Free energy of the spin-½ XY ferromagnet in a field on the edge-decorated triangular lattice at T = 4

The infinite edge-decorated triangular lattice has sites A, B, C and D in each cell (x,y). The bonds are A–B, A–B(−1,0), B–C, B–C(1,−1), B–D, B–D(0,−1) and their translates, where a bare letter means cell 0. Each site has Pauli matrices X, Y, Z, and H is the sum of −XᵢXⱼ − YᵢYⱼ over bonds and −3 Zᵢ over sites. Bound f = −T ln tr e^(−H/T) per site.

Bounds are rounded outwards (lower ones down, upper ones up). Gaps and their scale Δ come from the printed numbers, and Δ is rounded up.

Cover the lattice with copies of a tile of N sites. The product of their Gibbs states gives Nf ≤ −T ln tr e^(−H_tile/T) + ⟨cut bonds⟩ (Gibbs–Bogoliubov). For a lower bound, put bonds related by H's symmetries in one class, and divide each coupling in the tile by the share of its class that the tiles keep. H is then the mean of that tiling's symmetric images, and as f is concave in H, Nf is at least the scaled tile's free energy.

The tile 1 = A, 2 = B, 3 = C, 4 = D has these levels, with Sᶻ = ΣZᵢ/2.
Sᶻ = 0: on ↑↑↓↓, ↑↓↑↓, ↑↓↓↑, ↓↑↑↓, ↓↑↓↑, ↓↓↑↑, [0, −2, −2, 0, 0, 0; −2, 0, 0, −2, 0, 0; −2, 0, 0, 0, −2, 0; 0, −2, 0, 0, 0, −2; 0, 0, −2, 0, 0, −2; 0, 0, 0, −2, −2, 0] gives −4, −2 (×2), 2 (×2), 4
Sᶻ = ±1: on ↑↑↑↓, ↑↑↓↑, ↑↓↑↑, ↓↑↑↑, [0, 0, −2, 0; 0, 0, −2, 0; −2, −2, 0, −2; 0, 0, −2, 0] gives −2√3, 0 (×2), 2√3
Sᶻ = ±2: 0
These are without the field, which adds −6 Sᶻ.
The trace is e^(3) + e^(2.37) + 2e^(3/2) + e^(1) + e^(0.63) + … ≈ 50.306, and the cut bonds average zero, so f ≤ −3.9181. Scaling 1–2, 2–3, 2–4 by 2 makes the trace e^(3.23) + e^(3) + e^(2) + 2e^(3/2) + 2e^(1) + … ≈ 70.667, so f ≥ −4.2580.

These are the bounds from the most compact tiles found, with times that leave out that search.
N | bonds kept | f ≥ | f ≤ | time
4 | 3 of 6 | −4.2580 | −3.9181 | 0.01 s
8 | 7 of 12 | −4.1933 | −3.9370 | 0.03 s
12 | 12 of 18 | −4.1454 | −3.9560 | 2 s

Now order the sites by y, then x, then letter. Give each a shield, a few earlier sites, and let h be its bonds to earlier sites plus its field. By strong subadditivity, f is at least the mean over sites of ⟨h⟩ − T[S(site and shield) − S(shield)]. Each term alone is at least −T ln λmax(R), where R is e^(−h/T) traced over the site.
A has the earlier neighbour B(−1,0), and R has eigenvalues 2.696, 2.763. Its shield then grows by C(1,−1), D(0,−1), D(−1,0).
B has the earlier neighbours A, C(1,−1), D(0,−1), and R has eigenvalues 2.696 (×2), 2.763 (×2), 2.923, 3.129, 3.584, 3.656. Its shield then grows by D(−1,0).
C has the earlier neighbour B, and R has eigenvalues 2.696, 2.763. Its shield then grows by D(−1,0), C(−1,0), D(−2,0).
D has the earlier neighbour B, and R has eigenvalues 2.696, 2.763. Its shield then grows by C, D(−1,0), C(2,−1).
So −ln(2.763 × 3.656 × 2.763 × 2.763) gives f ≥ −4.35. The Markov entropy decomposition instead minimizes that mean over density matrices that agree wherever their images under H's symmetries overlap, with shields grown to k sites. Its gap to the best tiling's f ≤ −3.9560 is given relative to Δ = 1.28, the most that the best lower bound lets f lie below −T ln 2.
k | unknown averages | f ≥ | gap/Δ | time
1 | 25 | −4.1155 | 12% | 0.3 s
2 | 37 | −4.0540 | 7.7% | 0.2 s
3 | 87 | −4.0490 | 7.3% | 0.4 s
4 | 414 | −4.0432 | 6.8% | 2 s

These are some uncertified averages in the density matrices that attain those bounds, with a dash where none of them holds the sites.
average | k = 1 | k = 2 | k = 4
⟨XX⟩ on A, B | 0.215 | 0.179 | 0.166
⟨Z⟩ on A | 0.572 | 0.590 | 0.590
⟨Z⟩ on B | 0.484 | 0.497 | 0.504
⟨XX⟩ on A, C(1,−1) | 0.359 | 0.102 | 0.063
⟨XX⟩ on B(−1,0), C(1,−1) | – | 0.293 | 0.130
⟨XX⟩ on A, D(0,−1) | 0.359 | 0.082 | 0.043
⟨XX⟩ on B, D(−1,0) | – | 0.241 | 0.039

With translations as the only lattice symmetry, k = 3 gives −4.0531. For comparison, the high-temperature series −T ln 2 − 6T⁻¹ + 22T⁻³ is no bound. It is set beside the bounds on f here.
T | k = 3 ≥ | tiles ≤ | series
16 | −11.461 | −11.430 | −11.460
8 | −6.261 | −6.203 | −6.252
4 | −4.049 | −3.956 | −3.929
2 | −3.336 | −3.213 | −1.636
1 | −3.174 | −3.042 | 15.307